Electron capture from hydrogen (n = 4) into Li²⁺ (n = 10)

An electron in ℝ³ has H = −½Δ − 3/r_A − 1/r_B in atomic units, with A and B fixed R apart. In ξ = (r_A+r_B)/R and η = (r_B−r_A)/R, the level 10kπ of LiH³⁺ has axial angular momentum m = 1, 2 nodes in ξ and 6 nodes in η, and 11lπ has one more in η (the names are those of the united atom). How close do their energies E come for 90 ≤ R ≤ 140?

Bounds are rounded outwards (lower ones down, upper ones up). Percentages and the tables' bounds on the gap come from the printed numbers.

A's n = 10 parabolic state with n₁ = 2, n₂ = 6 has E ≈ −0.04500 − 1/R − 20/R² + 50/(3R³), and B's n = 4 state with n₂ = 0 has E ≈ −1/32 − 3/R + 36/R² − 216/R³. To order 1/R these uncertified curves meet at 2/(11/800) = 145, and with all their terms at 110. Their combinations have 6 + 0 = 6 or 7 nodes in η.

With E = −2p²/R², 2r_Ar_B(H−E) is the sum of X = −∂(ξ²−1)∂ + 1/(ξ²−1) + p²(ξ²−1) − 4Rξ on ξ > 1 and Y = −∂(1−η²)∂ + 1/(1−η²) + p²(1−η²) − 2Rη on |η| < 1. Both levels use X's third eigenvalue α, with Y's seventh or eighth β. Those never coincide, so 10kπ and 11lπ can't cross. As α + β grows with p and vanishes at a level, the level is above a trial energy exactly when α + β > 0 there. On Laguerre and Legendre series, X and Y are diagonal plus a sum of squares. Dropping the squares beyond a cut gives exact floors under α and β, and zeroing the coefficients beyond it gives ceilings.
At R = 111.636 and p = 18.606, 10kπ has α ≤ −281.6340 and β ≤ 281.6335, so α + β ≤ −0.0005, and 11lπ has α ≥ −281.6341 and β ≥ 281.6345, so α + β ≥ 0.0004. In Y, 346.2(1−η²) − 223.3η crests at η = −0.32 with the value 382.2, 100.6 above 10kπ's β ≈ 281.6, so the electron has to tunnel from B to A.

At 111.636, cuts at N Laguerre and L Legendre terms give:
N | L | 10kπ | 11lπ | apart by at least | time
5 | 21 | [−0.0576, −0.0555] | [−0.0558, −0.0543] | overlap | 20 ms
5 | 24 | [−0.05607, −0.05553] | [−0.05571, −0.05544] | overlap | 20 ms
6 | 27 | [−0.055567, −0.055555] | [−0.055559, −0.055553] | overlap | 20 ms
6 | 30 | [−0.0555583, −0.0555553] | [−0.0555571, −0.0555551] | overlap | 30 ms
7 | 30 | [−0.055555733, −0.055555665] | [−0.055555511, −0.055555449] | 0.000000154 | 20 ms
8 | 33 | [−0.055555676, −0.055555674] | [−0.055555460, −0.055555459] | 0.000000214 | 30 ms

From 90 to 140 the two trade places. The last column has each one's probability (uncertified) of being on B's side of the crest in Y's potential.
R | 10kπ | 11lπ | gap ≤ | on B
90 | [−0.0608, −0.0607] | [−0.0587, −0.0586] | 0.0022 | >0.99, <0.01
111.632 | [−0.05555640, −0.05555639] | [−0.05555598, −0.05555597] | 4.3×10⁻⁷ | 0.93, 0.07
111.635 | [−0.05555584, −0.05555583] | [−0.05555561, −0.05555560] | 2.4×10⁻⁷ | 0.70, 0.30
111.636 | [−0.0555556749, −0.0555556748] | [−0.0555554593, −0.0555554592] | 2.16×10⁻⁷ | 0.52, 0.48
111.6375 | [−0.05555547, −0.05555546] | [−0.05555522, −0.05555521] | 2.6×10⁻⁷ | 0.25, 0.75
111.64 | [−0.05555516, −0.05555515] | [−0.05555475, −0.05555474] | 4.2×10⁻⁷ | 0.07, 0.93
140 | [−0.0532, −0.0531] | [−0.0510, −0.0509] | 0.0023 | <0.01, >0.99

A table says nothing between its rows, but the product RE falls as R grows, by the virial theorem. So on a stretch [x, y] the gap is at least (y × 11lπ's floor at y − x × 10kπ's ceiling at x)/y. For instance,
on [134.6, 140], (134.6×0.0535 − 140×0.051)/140 ≥ 0.000436;
on [130.2, 134.6], (130.2×0.0538 − 134.6×0.0518)/134.6 ≥ 0.000241;
on [126.7, 130.2], (126.7×0.0541 − 130.2×0.0524)/130.2 ≥ 0.000245;
on [111.63603, 111.63618], (111.63603×0.05555567 − 111.63618×0.055555432)/111.63618 ≥ 1.63×10⁻⁷;
on [111.63588, 111.63603], (111.63588×0.055555693 − 111.63603×0.055555455)/111.63603 ≥ 1.63×10⁻⁷;
on [111.63573, 111.63588], (111.63573×0.055555717 − 111.63588×0.055555478)/111.63588 ≥ 1.64×10⁻⁷;
on [90.6, 94.3], (90.6×0.0606 − 94.3×0.0579)/94.3 ≥ 0.000322;
on [90, 90.6], (90×0.0607 − 90.6×0.0586)/90.6 ≥ 0.00169.
121 stretches prove a gap of at least 1.50×10⁻⁷, 165 stretches (5.3 s) prove 2.00×10⁻⁷, and 259 stretches (8.7 s) prove 2.12×10⁻⁷. So the least gap is in [2.12×10⁻⁷, 2.16×10⁻⁷], which fixes it to 1.9%; its top end is 0.00069% of hydrogen's n = 4 binding energy.

The slopes of the two series differ by 2/R² − 112/R³ + 698/R⁴ = 8.42×10⁻⁵ at R = 112. With that, Landau–Zener theory (no bound) gives even odds of capture in one passage at the radial speed π(2.16×10⁻⁷)²/(2 ln 2 × 8.42×10⁻⁵) = 1.3×10⁻⁹.